Two equal rooms joined by one door

The hard box 0 < x < 6, 0 < y < 5 has a thin hard wall at x = 3, open for 1 < y < 2. Bound the lowest levels of the continuum −∇².

Bounds, including those on the lowest level's shift, are rounded outwards (lower ones down, upper ones up). Gaps and the shift come from the printed numbers.

Without the wall, the first levels are 61π²/900 = 0.6689 and 34π²/225 = 1.491407. With the door shut, the first is 34π²/225 = 1.491407. At energy E, the mode sin qy with q = mπ/5 has κ = √(q² − E), and with unit value at the wall and zero at both ends, its slope drops there by D = 2κ coth 3κ.

Weinstein's method lowers the levels by relaxing ψ = 0 on the wall to the single condition ∫gψ dy = 0. Take g = 1 on (0, 0.75), 8 on (0.75, 1), 12 on (2, 2.25) and 3 on (2.25, 5), so that G = ∫g sin qy dy = [1 + 7 cos(3q/4) − 8 cos(q) + 12 cos(2q) − 9 cos(9q/4) − 3 cos(5q)]/q. At E = 1.35:

m | κ | D | G | G²/D ≤
1 | 0.977351i | −9.192 | 9.653 | −10.13
2 | 0.4787 | 1.072 | −1.199 | 1.35
3 | 1.484 | 2.969 | 1.032 | 0.36
4 | 2.2286 | 4.457 | −0.503 | 0.06
5 | 2.919 | 5.838 | 4.038 | 2.80
6 | 3.5864 | 7.173 | 1.807 | 0.46
7 | 4.242 | 8.484 | −0.484 | 0.03
8 | 4.8904 | 9.781 | −4.501 | 2.08
9 | 5.534 | 11.07 | −1.915 | 0.34
10 | 6.175 | 12.35 | 0.318 | 0.01

The later terms add at most 2.13, for a total of at most −0.51. A negative total means that the constraint removes the one level below E, so λ₁ ≥ 1.35. From above, let ψ solve −∇²ψ = Eψ in each room. Across the door it is piecewise linear, with 0 at the ends and 1 at 1.5. Its transform is F = [−2 sin(q) + 4 sin(3q/2) − 2 sin(2q)]/q². At E = 1.44:

m | κ | D | F | F²D ≤
1 | 1.02236i | −27.39 | 0.4012 | −4.408
2 | 0.3730 | 0.9242 | 0.460 | 0.196
3 | 1.4536 | 2.908 | 0.143 | 0.060
4 | 2.2083 | 4.417 | −0.2572 | 0.293
5 | 2.9034 | 5.807 | −0.4053 | 0.954
6 | 3.574 | 7.148 | −0.2166 | 0.336
7 | 4.2314 | 8.463 | 0.1015 | 0.088
8 | 4.881 | 9.762 | 0.2724 | 0.725
9 | 5.526 | 11.05 | 0.1974 | 0.431
11 | 6.807 | 13.61 | −0.132 | 0.238

The modes that the table skips have F = 0. The later terms add at most 0.409, for a total of at most −0.678. This has the sign of ∫|∇ψ|² − Eψ², so λ₁ ≤ 1.44. With several functions of each kind the sums become matrices, whose negative eigenvalues count the levels. The first row below starts afresh, with a constant g on each piece of wall and a single hat function in each door, and later rows subdivide these, most finely near the wall's tips. Levels that the first row already fixes to within 0.05% are left out.

functions g, ψ | λ₁ | λ₃ | λ₅ | λ₁'s gap/shift | time
2, 1 | 1.24 to 1.44 | 2.26 to 2.60 | 3.63 to 4.46 | 235% | 90 ms
7, 3 | 1.391 to 1.418 | 2.528 to 2.575 | 4.24 to 4.38 | 32% | 0.1 s
14, 7 | 1.4028 to 1.4090 | 2.554 to 2.565 | 4.301 to 4.333 | 7.3% | 0.1 s
29, 17 | 1.40584 to 1.40633 | 2.560 to 2.561 | 4.316 to 4.319 | 0.58% | 0.2 s

The shift of λ₁ from the shut room is 0.08507 to 0.08557, and the table divides by the first. This shift is also the splitting from the lowest odd state, since that ignores the door.